H₄³⁺ as a regular tetrahedron: a lower bound from the local energy, built term by term

An electron moves around these fixed nuclei, with positions (x, y, z) in bohr:
  1: charge 1 at (2.5, 0, 1.77)
  2: charge 1 at (0, 2.5, −1.77)
  3: charge 1 at (0, −2.5, −1.77)
  4: charge 1 at (−2.5, 0, 1.77)
E is the ground-state energy. In atomic units, without the constant repulsion between the nuclei, H = −∇²/2 + V, where V is the sum over the nuclei of −(charge)/(distance from the nucleus). Write Δ for ∇².
A variational calculation with many Gaussians gives E ≈ −1.1897 (computed). The task is to prove a lower bound without a basis set.

Terms that are alike share a coefficient, and are written as sums:
  Σ is over all the nuclei
  Σ_K is over the pairs (1, 2), (1, 3), (1, 4), (2, 3), (2, 4) and (3, 4), 5.0 apart
  Σ_T is over the triples (1, 2, 3), (1, 2, 4), (1, 3, 4) and (2, 3, 4)
Inside a sum, a, b and d are the electron's distances from the first, second and third nucleus. So |∇a| = 1 and Δa = 2/a, and c = ∇a·∇b is the cosine of the angle between the directions to the two nuclei. Also r² = x² + y² + z².

The local energy of φ = exp(−S) is
  W = Hφ/φ = V + ΔS/2 − |∇S|²/2.
For any state ψ, integration by parts gives ⟨ψ|H − W|ψ⟩ = ∫|∇ψ − ψ∇φ/φ|²/2 ≥ 0, so E ≥ inf W (Barta's inequality). Here S must be finite inside the region. It may have cusps, but no kink across a surface, which would add a delta function to W. W is concave in the coefficients of S, so optimizing them is a convex problem with one constraint for each configuration, and only a few constraints are active. Adding a multiple of f to S changes W at the rate Δf/2 − ∇S·∇f. It can raise the best bound by at most its coefficient times the sum of these rates, weighted by the active constraints' Lagrange multipliers. Limits are for ε → 0⁺. Where W diverges, the constraint is that its leading coefficient is not negative, and the rates are those of that coefficient. The rates use the printed coefficients. Multipliers and optimized values are only computed. The multipliers add up to 1, apart from those where W diverges, and negligible ones are left out. “Proved” means that W ≥ the bound was verified for all configurations by interval arithmetic on boxes, with 1/r as a coordinate far away, and with each pole bounded through its coefficient. Proved bounds are rounded down, and the gaps and their percentages come from the bounds and E as printed.

Start with S = α Σ(a), a product of orbitals on all the nuclei. W's poles at the nuclei must not be negative, so α ≥ 1. But far away all the ∇a are parallel, so |∇S|² tends to at least 16, and the best bound is only −8. S needs each cusp only near its own nucleus.

Each new term comes from a scan of simple ones, with additive constants sized from the variational calculation. Every candidate in turn is added, with all the coefficients roughly optimized, and one is picked by how close its bound comes to the computed E, with a penalty for a long formula. The other candidates shown are sampled afterwards, favouring those that gain, but leaving out any that beat it or nearly tie. Pairs of the candidates shown are tried too, though some may be skipped. A pair is kept only if it looks clearly better than those tried that include the term picked and have no tiny coefficient. The search also tries dropping a term that it added earlier, or changing any additive constant in it. These tries are reported only when they are adopted.

Round 1. About 70 candidates are tried for a term βf, including these:
  f = Σ(a²/(5 + a)), Δf = Σ(6/(5 + a) − 6a/(5 + a)² + 2a²/(5 + a)³).
  f = 1/(10 + r²), Δf = 8r²/(10 + r²)³ − 6/(10 + r²)².
  f = Σ_K(ln(10 + ab)), Δf = Σ_K(2a/(b(10 + ab)) + 2b/(a(10 + ab)) + 2c/(10 + ab) − a²/(10 + ab)² − b²/(10 + ab)² − 2abc/(10 + ab)²).
  f = ln(Σ(1/(3 + a))), for which, with m for the sum, ∇m = Σ((−1/(3 + a)²)∇a), Δm = Σ(2/(3 + a)³ − 2/(a(3 + a)²)) and Δf = Δm/m − |∇m|²/m².
  f = ln(Σ(exp(−0.8a))), for which, with m for the sum, ∇m = Σ((−0.8 exp(−0.8a))∇a), Δm = Σ((0.64 − 1.6/a) exp(−0.8a)) and Δf = Δm/m − |∇m|²/m².
With all the coefficients optimized again:
  f | best β | bound
  Σ(a²/(5 + a)) | −1.9 | −1.45
  1/(10 + r²) | no gain (meaning under about 1% of what is left to gain)
  Σ_K(ln(10 + ab)) | 1.2 | −1.39
  ln(Σ(1/(3 + a))) | −11 | −1.39
  ln(Σ(exp(−0.8a))) | −1.2 | −1.27
Keep ln(Σ(exp(−0.8a))), so that S = α Σ(a) + β ln(Σ(exp(−0.8a))).
With β = −1.25 and α = 0.08, E ≥ −1.275 is proved, which leaves a gap of 0.085 to the computed E.
At the optimum, the active constraints are:
  (1) (0, 0, 0), 3.1 from nuclei 1, 2, 3 and 4: multiplier 0.66
  (2) (3.06, 0, 2.16), 0.68 from nucleus 1: multiplier 0.34

Round 2. About 70 candidates are tried for a term γf, including these:
  f = Σ(ln(5 + a)), Δf = Σ(2/(a(5 + a)) − 1/(5 + a)²).
  f = ln(Σ(1/(10 + a))), for which, with m for the sum, ∇m = Σ((−1/(10 + a)²)∇a), Δm = Σ(2/(10 + a)³ − 2/(a(10 + a)²)) and Δf = Δm/m − |∇m|²/m².
  f = Σ_K((a − b)⁴), Δf = Σ_K(8(a − b)³/a − 8(a − b)³/b + 24(1 − c)(a − b)²).
  f = Σ_T(abd/(a + b + d)³).
The rates are left out, because not all their weighted sums are reliable.
With all the coefficients optimized again:
  f | best γ | bound
  Σ(ln(5 + a)) | 4.2 | −1.271
  ln(Σ(1/(10 + a))) | −31 | −1.268
  Σ_K((a − b)⁴) | −0.00014 | −1.219
  Σ_T(abd/(a + b + d)³) | −1.1 | −1.260
Keep Σ_K((a − b)⁴), so that S = α Σ(a) + β ln(Σ(exp(−0.8a))) + γ Σ_K((a − b)⁴).
With γ = −0.00014, β = −1.01 and α = 0.112, E ≥ −1.22 is proved, which leaves a gap of 0.030.
At the optimum, the active constraints are:
  (1) (3.11, 0, 1.16), 0.86 from nucleus 1: multiplier 0.66
  (2) (0, 0, 0), 3.1 from nuclei 1, 2, 3 and 4: multiplier 0.34

Round 3. About 60 candidates are tried for a term δf, including these:
  f = 1/(10 + r²).
  f = ln(Σ(1/(3 + a))).
  f = Σ(ln(0.5 + a)), Δf = Σ(2/(a(0.5 + a)) − 1/(0.5 + a)²).
  f = Σ_K(1/(a² + b²)), Δf = Σ_K(−12/(a² + b²)² + 8a²/(a² + b²)³ + 8b²/(a² + b²)³ + 16abc/(a² + b²)³).
  f = ln(Σ(1/(1 + a)⁴)), for which, with m for the sum, ∇m = Σ((−4/(1 + a)⁵)∇a), Δm = Σ(20/(1 + a)⁶ − 8/(a(1 + a)⁵)) and Δf = Δm/m − |∇m|²/m².
  f = Σ_K(1/(10 + ab)), Δf = Σ_K(−2a/(b(10 + ab)²) − 2b/(a(10 + ab)²) − 2c/(10 + ab)² + 2a²/(10 + ab)³ + 2b²/(10 + ab)³ + 4abc/(10 + ab)³).
With all the coefficients optimized again:
  f | rates at (1), (2) | weighted sum | best δ | bound
  1/(10 + r²) | 0.0074, −0.030 | −0.0053 | −0.48 | −1.2168
  ln(Σ(1/(3 + a))) | 0.032, −0.027 | 0.012 | 1.1 | −1.2076
  Σ(ln(0.5 + a)) | −0.36, 0.21 | −0.17 | −0.079 | −1.2087
  Σ_K(1/(a² + b²)) | 0.027, −0.057 | −0.0016 | −0.39 | −1.2185
  ln(Σ(1/(1 + a)⁴)) | 0.38, 0.28 | 0.35 | 0.030 | −1.2089
  Σ_K(1/(10 + ab)) | 0.030, −0.016 | 0.014 | 0.93 | −1.2068
Keep Σ_K(1/(10 + ab)), so that S = α Σ(a) + β ln(Σ(exp(−0.8a))) + γ Σ_K((a − b)⁴) + δ Σ_K(1/(10 + ab)).
With δ = 0.9, γ = −0.00016, β = −1.032 and α = 0.1335, E ≥ −1.207 is proved, which leaves a gap of 0.017.
At the optimum, the active constraints are:
  (1) (3.7, 0, 1.1), 1.4 from nucleus 1: multiplier 0.51
  (2) (0, 0, 0), 3.1 from nuclei 1, 2, 3 and 4: multiplier 0.36
  (3) (2.2, 0, 1.6), 0.34 from nucleus 1: multiplier 0.13

Round 4. About 45 candidates are tried for a term ηf, including these:
  f = Σ_T(1/(a + b + d)).
  f = 1/Σ(1/(3 + a)), for which, with m for the sum, ∇m = Σ((−1/(3 + a)²)∇a), Δm = Σ(2/(3 + a)³ − 2/(a(3 + a)²)) and Δf = 2|∇m|²/m³ − Δm/m².
  f = ln(Σ(exp(−2a))), for which, with m for the sum, ∇m = Σ((−2 exp(−2a))∇a), Δm = Σ((4 − 4/a) exp(−2a)) and Δf = Δm/m − |∇m|²/m².
  f = Σ_K(1/(a + b)), Δf = Σ_K(−2/(a(a + b)²) − 2/(b(a + b)²) + 4(1 + c)/(a + b)³).
  f = Σ_K((a − b)²/(a + b)²), Δf = Σ_K(4(a − b)/(a(a + b)²) − 4(a − b)/(b(a + b)²) + 4(1 − c)/(a + b)² − 4(a − b)²/(a(a + b)³) − 4(a − b)²/(b(a + b)³) + 12(1 + c)(a − b)²/(a + b)⁴).
  f = 1/Σ(a), for which, with m for the sum, ∇m = Σ((1)∇a), Δm = Σ(2/a) and Δf = 2|∇m|²/m³ − Δm/m².
With all the coefficients optimized again:
  f | rates at (1), (2), (3) | weighted sum | best η | bound
  Σ_T(1/(a + b + d)) | 0.0456, −0.0412, −0.125 | −0.0078 | −0.098 | −1.2061
  1/Σ(1/(3 + a)) | −0.146, 0.0404, 0.430 | −0.0040 | −0.14 | −1.2063
  ln(Σ(exp(−2a))) | 0.79, 1.3, −4.3 | 0.31 | 0.021 | −1.2020
  Σ_K(1/(a + b)) | 0.12, −0.070, −0.38 | −0.013 | −0.067 | −1.2061
  Σ_K((a − b)²/(a + b)²) | 0.493, 0.426, −3.44 | −0.042 | −0.0093 | −1.2066
  1/Σ(a) | 0.0081, −0.0087, −0.021 | −0.0017 | −0.44 | −1.2062
Keep ln(Σ(exp(−2a))), so that S = α Σ(a) + β ln(Σ(exp(−0.8a))) + γ Σ_K((a − b)⁴) + δ Σ_K(1/(10 + ab)) + η ln(Σ(exp(−2a))).
With η = 0.02, δ = 1, γ = −0.00015, β = −1.127 and α = 0.1257, E ≥ −1.2023 is proved, which leaves a gap of 0.013.
At the optimum, the active constraints are:
  (1) (0, 3.6, −1.04), 1.3 from nucleus 2: multiplier 0.53
  (2) (0, 0.7, −0.5), 2.2 from nucleus 2: multiplier 0.38
  (3) (0, 2.26, −1.6), 0.29 from nucleus 2: multiplier 0.09

Round 5. About 45 candidates are tried for a term ζf, including these:
  f = √(3 + r²), Δf = 3/√(3 + r²) − r²/((3 + r²)√(3 + r²)).
  f = Σ_K(ln(10 + (a − b)²)), Δf = Σ_K(4(a − b)/(a(10 + (a − b)²)) − 4(a − b)/(b(10 + (a − b)²)) + 4(1 − c)/(10 + (a − b)²) + 8(a − b)²(c − 1)/(10 + (a − b)²)²).
  f = Σ_K(1/(3 + ab)), Δf = Σ_K(−2a/(b(3 + ab)²) − 2b/(a(3 + ab)²) − 2c/(3 + ab)² + 2a²/(3 + ab)³ + 2b²/(3 + ab)³ + 4abc/(3 + ab)³).
  f = √(1 + r²), Δf = 3/√(1 + r²) − r²/((1 + r²)√(1 + r²)).
With all the coefficients optimized again:
  f | rates at (1), (2), (3) | weighted sum | best ζ | bound
  √(3 + r²) | −0.54, 0.75, 1.0 | 0.089 | 0.019 | −1.2003
  Σ_K(ln(10 + (a − b)²)) | −0.17, 1.2, −1.4 | 0.24 | 0.012 | −1.1997
  Σ_K(1/(3 + ab)) | 0.187, −0.0283, −1.16 | −0.016 | −0.018 | −1.2018
  √(1 + r²) | −0.59, 1.0, 1.1 | 0.17 | 0.0098 | −1.2004
Keep Σ_K(ln(10 + (a − b)²)), so that S = α Σ(a) + β ln(Σ(exp(−0.8a))) + γ Σ_K((a − b)⁴) + δ Σ_K(1/(10 + ab)) + η ln(Σ(exp(−2a))) + ζ Σ_K(ln(10 + (a − b)²)).
With ζ = 0.012, η = 0.02, δ = 0.9, γ = −0.00013, β = −1.16 and α = 0.115, E ≥ −1.2001 is proved, which leaves a gap of 0.010.

In all, S = 0.115 Σ(a) − 1.16 ln(Σ(exp(−0.8a))) − 0.00013 Σ_K((a − b)⁴) + 0.9 Σ_K(1/(10 + ab)) + 0.02 ln(Σ(exp(−2a))) + 0.012 Σ_K(ln(10 + (a − b)²))
gives E ≥ −1.2001. The gap is 0.87% of the binding energy, −E.